Bounds on the charge gap of a C₁₂H₁₂ hydrocarbon with one hexagon in the Pariser–Parr–Pople model

The molecule is C₁₂H₁₂, with the SMILES C=CC1=CC(=C)C(C=C)=CC1=C. Its 12 carbons, numbered in that order, have one π orbital each, and the 12 bonds are 1–2–3–4–5–6, 7–8–9, 10–11–12, 3–11, 5–7 and 7–10. The Hamiltonian is H = −Σ tᵢⱼhᵢⱼ + U Σ nᵢ↑nᵢ↓ + Σ Vᵢⱼ(nᵢ − 1)(nⱼ − 1), where hᵢⱼ = Σσ (c†ᵢσ cⱼσ + h.c.) hops along a bond. The hopping tᵢⱼ is 2.2 eV on 2–3, 3–11, 4–5, 5–7, 7–8 and 10–11, and 2.6 eV on the other bonds, with U = 11.26 eV. The geometry is idealized as flat, with bonds of 1.4 Å, regular rings, radial bonds from the rings and 120° angles in the chains; 1–2–3–11 and 5–7–8–9 are trans. The last sum has each pair of atoms once. At r Å apart, Vᵢⱼ is Ohno's form U/√(1 + (Ur/14.4)²) rounded to 0.01 eV, which at the shortest distances gives 7.59 eV at 1.40 Å, 5.25 eV at 2.425 Å and 4.68 eV at 2.80 Å.

E(N) is the lowest energy of this finite lattice model with N π electrons and any spin. We bound Δ = E(13) + E(11) − 2E(12), the model's ionization energy less its electron affinity.

Bounds are rounded outwards (lower ones down, upper ones up). Differences and percentages come from the printed numbers.

The Hückel levels are ±5.487, ±4.112, ±3.353, ±2.786, ±1.680 and ±0.872 eV, so 12 free electrons close a shell below a gap of 1.744 eV. Atom by atom, the frontier orbitals are (0.23, 0.08, −0.24, −0.29, 0.17, 0.51, −0.24, 0.08, 0.23, −0.29, 0.17, 0.51) at −0.872 eV and (0.23, −0.08, −0.24, 0.29, 0.17, −0.51, 0.24, 0.08, −0.23, −0.29, −0.17, 0.51) at 0.872 eV. The interaction alone is least for occupations such as 111111111110, 111111111111 and 211111111111, with 11, 12 and 13 electrons. The graph is bipartite, so particle–hole symmetry gives E(13) = E(11) + 11.26 eV.

energy | N = 11 | N = 12 | N = 13 | second difference
free electrons | −35.708 | −36.580 | −35.708 | 1.744
least interaction energy | 0 | 0 | 11.26 | 11.26
best determinant found (upper bounds) | −26.732 | −24.430 | −15.472 | 6.656
Lanczos vector (upper bounds) | −28.250 | −26.337 | −16.990 | 7.434

The Lanczos vectors have spins 1/2, 0 and 1/2. To prove Δ > 0, lower bounds on E(11) and E(13) must add up to more than 2×(−26.337) = −52.674 eV. For each N we minimize ⟨H⟩ over moments for which ⟨A†B⟩ is a positive semidefinite matrix and ⟨A†(Σnᵢ − N)⟩ = 0, averaging over the symmetry (1↔9, 2↔8, 3↔7, 4↔10, 5↔11, 6↔12), and verify the dual solution in interval arithmetic. For N = 11 and 13 every multiplet has a member with total Sᶻ = ½, so that is fixed too. Rung 0 draws A and B from 1, cᵢσ, nᵢ, nᵢ↑nᵢ↓, cᵢ↑cᵢ↓ and the spins Sᵢ, and each later rung adds a family, all together with adjoints, spin-rotated images and i ↔ j.

rung | added | most moments | seconds | E(11) ≥ | E(12) ≥ | E(13) ≥ | Δ ≥ | Δ ≤
0 | – | 468 | 0.9 | −37.467 | −36.581 | −26.207 | −11.000 | 27.922
1 | nᵢ↓cᵢ↑ on the 12 atoms | 672 | 1.4 | −33.388 | −30.803 | −22.128 | −2.842 | 16.366
2 | c†ᵢσ cⱼσ′ and cᵢσ cⱼσ′ on the 12 bonds | 1816 | 15 | −30.056 | −27.682 | −18.796 | 3.822 | 10.124
3 | Sᶻᵢcⱼ↑ + S⁻ᵢcⱼ↓ on the 12 bonds | 2508 | 25 | −29.585 | −27.200 | −18.325 | 4.764 | 9.160
4 | nᵢcⱼ↑ on the 12 bonds | 3632 | 69 | −29.204 | −26.936 | −17.944 | 5.526 | 8.632

Rung 2 is the first to prove Δ > 0. By the last, 12 electrons are favoured over both 11 and 13 for every chemical potential between −26.337 + 29.204 = 2.867 and −17.944 + 26.337 = 8.393 eV. From rung 2 on, the interaction provably widens the free gap of 1.744 eV. The last brackets on the three energies are 0.954, 0.599 and 0.954 eV wide, which makes that on Δ 3.106 eV wide, or 42% of the trial states' |Δ|.

Rung 3 gives these bounds when it is told less about the sector.

rung 3 with | E(11) ≥ | E(12) ≥ | E(13) ≥ | Δ ≥ | Δ ≤
no condition on Sᶻ | −29.720 | −27.200 | −18.460 | 4.494 | 9.160
only ⟨Σnᵢ⟩ = N | −29.721 | −27.200 | −18.461 | 4.492 | 9.160

These are some of the last rung's uncertified moments, with the symmetry-averaged trial states' in brackets.

moment | N = 11 | N = 12 | N = 13
⟨n₁⟩ | 0.859 (0.869) | 1.000 (1.000) | 1.141 (1.131)
⟨n₂⟩ | 1.016 (1.049) | 1.000 (1.000) | 0.984 (0.951)
⟨n₃⟩ | 0.924 (0.914) | 1.000 (1.000) | 1.075 (1.086)
⟨n₄⟩ | 0.926 (0.945) | 1.000 (1.000) | 1.074 (1.055)
⟨n₅⟩ | 0.990 (0.977) | 1.000 (1.000) | 1.010 (1.023)
⟨n₆⟩ | 0.785 (0.746) | 1.000 (1.000) | 1.215 (1.254)
Σ⟨nᵢ↑nᵢ↓⟩ | 1.760 (1.883) | 2.123 (2.162) | 2.760 (2.883)